The Neumann gap of a decomino

A · B ·
C · D E
F G H ·
I J · ·

With ∂ψ/∂n = 0 on the boundary of these 10 unit squares, the continuum −∇² has λ₁ = 0. Bound λ₂. Where is its eigenfunction steepest?

Bounds are rounded outwards (lower ones down, upper ones up). Widths come from the printed bounds.

Let m be the mean of ψ on a square. Over adjacent pairs, Σ(m − m′)² ≤ ∫|∇ψ|², and the variance within the squares is at most ∫|∇ψ|²/π². Adding the variances between and within them gives 1/λ₂ ≤ 1/a + 1/π², where a is the gap of the squares' graph Laplacian.

Dropping IJ leaves a tree. Join every pair of squares by its path. By Cauchy–Schwarz, 10/a is at most the largest total length of the paths through one link.

link | smaller side | sizes | each side's summed distances to it | total length
GH | BDEH | 4, 6 | 5, 9 | 4×6 + 6×5 + 4×9 = 90
FG | ACFI | 4, 6 | 4, 10 | 4×6 + 6×4 + 4×10 = 88
DH | BDE | 3, 7 | 2, 15 | 3×7 + 7×2 + 3×15 = 80
CF | AC | 2, 8 | 1, 17 | 2×8 + 8×1 + 2×17 = 58
AC | A | 1, 9 | 0, 25 | 9 + 25 = 34
BD | B | 1, 9 | 0, 23 | 9 + 23 = 32
DE | E | 1, 9 | 0, 23 | 9 + 23 = 32
FI | I | 1, 9 | 0, 19 | 9 + 19 = 28
GJ | J | 1, 9 | 0, 17 | 9 + 17 = 26

So a ≥ 1/9 and λ₂ ≥ 0.109. The full Laplacian has the diagonal (1, 1, 2, 3, 1, 3, 3, 2, 2, 2). With 0.166 taken off it, the pivots are 0.834, 0.834, 0.635, 1.63, 0.222, 1.26, 2.04, −0.950, 0.890, 0.0097. Only H's is negative, so a > 0.166 and λ₂ ≥ 0.163. From above, try a bilinear ψ with these corner values:

 23  23 −22 −22   ·
 20  20 −19 −19 −19
 14  10  −7 −14 −19
  9   6   0  −8   ·
  7   6   5   ·   ·

Summed from A to J, ∫|∇ψ|² = (54 + 54 + 424 + 556 + 100 + 196 + 928 + 592 + 34 + 136)/6 = 1537/3, ∫ψ² = (16668 + 15156 + 9424 + 8098 + 11386 + 3520 + 616 + 2188 + 1780 + 712)/36 = 17387/9 and ∫ψ = 1/2. Without its mean, ψ gives λ₂ ≤ 0.266. On triangles of diameter h, Crouzeix–Raviart elements with Liu's correction, and conforming linear ones, give these lower and upper bounds:

h | edges | lower | upper | width/upper | time
1 | 70 | 0.193 | 0.273 | 29% | 10 ms
1/2 | 260 | 0.213 | 0.245 | 13% | 20 ms
1/4 | 1000 | 0.221 | 0.235 | 6.0% | 30 ms
1/8 | 3920 | 0.2254 | 0.2303 | 2.1% | 0.2 s (also bounding λ₃ to λ₆)

As the last mesh also gives λ₃ ≥ 0.590, the level is simple. An accurate trial state spends these percentages of its kinetic energy in each square, uncertified:

 2  ·  2  ·
11  · 17  3
 9 29 22  ·
 1  4  ·  ·

D, G and H take 68% of it, on 30% of the area.